Density-matrix bounds for HBSiH⁻ as the B–H1 bond stretches, (8e, 8o)

The model geometry is planar Cs, with these bond lengths in Å: B–Si 1.66; B–H1 1.14; Si–H2 1.25. Angles: H1–B–Si 147°, H2–Si–B 158°. Dihedral: H1–B–Si–H2 0°. From there B–H1 is set to r = 1, 1.14, 1.4, 1.7, 1.9 and 2.3 Å, the pieces moving rigidly. At each point H is the Coulomb Hamiltonian of 8 electrons in the 8 natural orbitals of a ¹A′ CASSCF/cc-pVDZ solution, with 7 inner orbitals (6 a′, 1 a″) kept full. This finite model is defined by its integrals in double precision, and its lower bounds say nothing about the continuum.

Orbitals at 1.14 Å (Cs labels; main atomic weights):
1 (a′): σ(B–H1, Si–H2); H2 1s 31%, Si 3p 22%, H1 1s 18%
2 (a′): σ(B–H1, Si–H2); H1 1s 31%, B 2p 27%, H2 1s 21%
3 (a″): π(B–Si); Si 3p 60%, B 2p 39%
4 (a′): in-plane π(B–Si); Si 3p 53%, B 2p 34%
5 (a′): in-plane π*(B–Si); B 2p 43%, Si 3p 28%
6 (a″): π*(B–Si); B 2p 58%, Si 3p 38%
7 (a′): σ*(B–H1, Si–H2); H1 1s 25%, B 2p 21%, Si 3s 14%
8 (a′): σ*(B–H1, Si–H2); H1 1s 21%, B 2p 17%, Si 3p 15%, non-valence 13%

E(r) is H's lowest singlet eigenvalue, in millihartree (mEh) from −314.579 hartree. The correlation energy will mean its depth below the restricted Hartree–Fock solution of H that is reached from Φ, the closed-shell determinant of these orbitals with most weight in that state. How do the lower bounds hold up along this path, and do MP2 or coupled cluster fall below them?

Energy bounds are rounded outwards (lower ones down, upper ones up), and MP2, CCSD and CCSD(T) energies towards E. The bounds' gaps, and the percentages that follow, come from the printed numbers.

⟨H⟩ is linear in the one- and two-electron density matrices (the moments), so its minimum under conditions that every state obeys is a lower bound, here certified in interval arithmetic. The minimizing moments are called the optimum. With annihilators a, occupations n = a†a and their total N, ⟨B†B⟩ ≥ 0 for any linear combination B of monomials aa (D), a†a† (Q) or a†a (G). For aaa (T1) or a†aa (T2), the three-electron terms cancel in ⟨B†B + BB†⟩ ≥ 0. The moments are spin-invariant, and obey the sum rules ⟨X(N − 8)⟩ = ⟨XS_z⟩ = 0 for X = 1 or a†a.

Full CI gives the trial state Ψ (¹A′), which is numerically exact, so the gaps below are the lower bounds' own slack.
r | natural occupations | weight of Φ | correlation energy | E ≤
1 Å | 1.99 1.98 1.92 1.87 0.14 0.09 0.02 0.01 | 0.88 | 83.2 | −60.366
1.14 Å | 1.98 1.98 1.92 1.87 0.14 0.08 0.02 0.01 | 0.88 | 86.1 | −86.905
1.4 Å | 1.98 1.96 1.91 1.86 0.15 0.09 0.03 0.02 | 0.87 | 93.3 | −81.465
1.7 Å | 1.98 1.93 1.91 1.85 0.16 0.09 0.06 0.02 | 0.85 | 104 | −48.911
1.9 Å | 1.98 1.91 1.90 1.84 0.18 0.09 0.08 0.02 | 0.83 | 112 | −26.657
2.3 Å | 1.98 1.90 1.87 1.74 0.28 0.11 0.10 0.02 | 0.77 | 131 | 8.160

Lower bounds, with each gap as a share of the correlation energy:
r | DQ | DQG | DQG+T1 | DQG+T1+T2
1 Å | −454 (473%) | −71.72 (14%) | −64.09 (4.5%) | −61.086 (0.87%)
1.14 Å | −605 (602%) | −98.84 (14%) | −90.65 (4.3%) | −87.638 (0.85%)
1.4 Å | −730 (695%) | −94.56 (14%) | −85.44 (4.3%) | −82.263 (0.86%)
1.7 Å | −760 (684%) | −63.33 (14%) | −53.50 (4.4%) | −49.823 (0.88%)
1.9 Å | −758 (653%) | −42.00 (14%) | −31.76 (4.6%) | −27.655 (0.89%)
2.3 Å | −740 (571%) | −8.96 (13%) | 2.20 (4.5%) | 7.028 (0.86%)
mean seconds | 0.2 | 0.3 | 0.6 | 4.2

Next is the DQG optimum, uncertified. An eigenvalue is the least value of a condition's mean square over B with coefficients of norm 1 (– if above −10⁻⁵).
r | DQG gap | largest difference from Ψ's occupations | T1 eigenvalue | T2 eigenvalue | gap closed by T1
1 Å | 11.354 | 0.017 | −0.0089 | −0.013 | 67%
1.14 Å | 11.935 | 0.019 | −0.0097 | −0.014 | 69%
1.4 Å | 13.095 | 0.024 | −0.012 | −0.015 | 70%
1.7 Å | 14.419 | 0.033 | −0.014 | −0.018 | 68%
1.9 Å | 15.343 | 0.041 | −0.016 | −0.021 | 67%
2.3 Å | 17.12 | 0.044 | −0.021 | −0.028 | 65%

At 1.14 Å, Ψ has the leading weights |22220000⟩ 0.878, |22202000⟩ 0.045, |22111100⟩ 0.029 (digits are occupations of that point's natural orbitals, in order). The DQG optimum violates T1, for example on orbitals 3 [π(B–Si)], 4 [in-plane π(B–Si)] and 6 [π*(B–Si)]. For B = a₆↑a₄↑a₃↑ (braces are anticommutators), {B†, B} = n₃↑n₄↑n₆↑ + (1−n₃↑)(1−n₄↑)(1−n₆↑) = 1 − n₃↑ − n₄↑ − n₆↑ + n₃↑n₄↑ + n₃↑n₆↑ + n₄↑n₆↑ has the mean 0.001 in Ψ, but −0.003 in that optimum. Alone, this inequality gives E ≥ −98.67, closing 1.4% of the gap.

That optimum also violates T2, for example on orbitals 3 [π(B–Si)], 4 [in-plane π(B–Si)] and 6 [π*(B–Si)]. Take B₁ = a†₆↓a₆↑a₃↑ and B₂ = a†₄↓a₄↑a₃↑.
rounded mean of | Ψ | DQG
{B₁†, B₁} = n₃↑n₆↑(1−n₆↓) + (1−n₃↑)(1−n₆↑)n₆↓ = n₆↓ + n₃↑n₆↑ − n₃↑n₆↓ − n₆↑n₆↓ | 0.0093 | 0.0078
{B₂†, B₂} = n₃↑n₄↑(1−n₄↓) + (1−n₃↑)(1−n₄↑)n₄↓ | 0.0037 | 0.0009
{B₁†, B₂} = [n₃↑ + (1−n₃↑)]a†₄↓a†₆↑a₆↓a₄↑ = a†₄↓a†₆↑a₆↓a₄↑ | 0.0042 | 0.0062
In the last column the cross term's size exceeds the Cauchy–Schwarz limit √(0.0078×0.0009) = 0.0026. For B = B₁ − B₂, ⟨B†B + BB†⟩ = 0.0078 + 0.0009 − 2×0.0062 = −0.0037, against 0.0046 in Ψ. Alone, this 2×2 block gives E ≥ −98.77, closing 0.6% of the gap.

At 2.3 Å, where the DQG gap is largest in mEh, Ψ has the leading weights |22220000⟩ 0.767, |22202000⟩ 0.087, |22111100⟩ 0.032. The DQG optimum violates T1, for example on orbitals 2 [π(B–Si)] and 7 [π*(B–Si)]. For B = a₇↑a₂↓a₂↑, {B†, B} = n₂↑n₂↓n₇↑ + (1−n₂↑)(1−n₂↓)(1−n₇↑) = 1 − n₂↑ − n₂↓ − n₇↑ + n₂↑n₂↓ + n₂↑n₇↑ + n₂↓n₇↑ has the mean 0.002 in Ψ, but −0.007 in that optimum. Alone, this inequality gives E ≥ −8.80, closing 0.9% of the gap.

That optimum also violates T2, for example on orbitals 2 [π(B–Si)], 5 [σ*(B–H1)] and 7 [π*(B–Si)]. For B = a†₅↓a₇↑a₂↑, {B†, B} = n₂↑(1−n₅↓)n₇↑ + (1−n₂↑)n₅↓(1−n₇↑) = n₅↓ − n₂↑n₅↓ + n₂↑n₇↑ − n₅↓n₇↑ has the mean 0.004 in Ψ, but −0.006 in that optimum. Alone, this inequality gives E ≥ −8.89, closing 0.4% of the gap.

MP2, CCSD (iterated from the CISD amplitudes) and CCSD(T) are floating-point values for the same H, on the restricted Hartree–Fock solution that Φ relaxes to.
r | HOMO–LUMO gap (hartree) | MP2 | CCSD | CCSD(T)
1 Å | 0.37 | −36.9 | −58.99 | −59.63
1.14 Å | 0.37 | −62.4 | −85.51 | −86.17
1.4 Å | 0.36 | −54.1 | −79.99 | −80.71
1.7 Å | 0.35 | −16.9 | −47.32 | −48.15
1.9 Å | 0.34 | 9.2 | −24.99 | −25.94
2.3 Å | 0.31 | 53.7 | 9.88 | 8.45
All the values shown lie above the upper bounds, and so above E.

One point's lower bound and another's upper bound enclose E(2.3 Å) − E(1.14 Å), which the trial energies put at 95.065.
conditions | at least | at most | width over that
DQG | −8.96 − (−86.905) = 77.945 | 8.160 − (−98.84) = 107 | 31%
DQG+T1 | 2.20 − (−86.905) = 89.105 | 8.160 − (−90.65) = 98.81 | 10%
DQG+T1+T2 | 7.028 − (−86.905) = 93.933 | 8.160 − (−87.638) = 95.798 | 2.0%
DQG+T1 proves that 1.14 Å is the lowest of these points in this orbital space, whereas DQG cannot rule out 1.4 Å.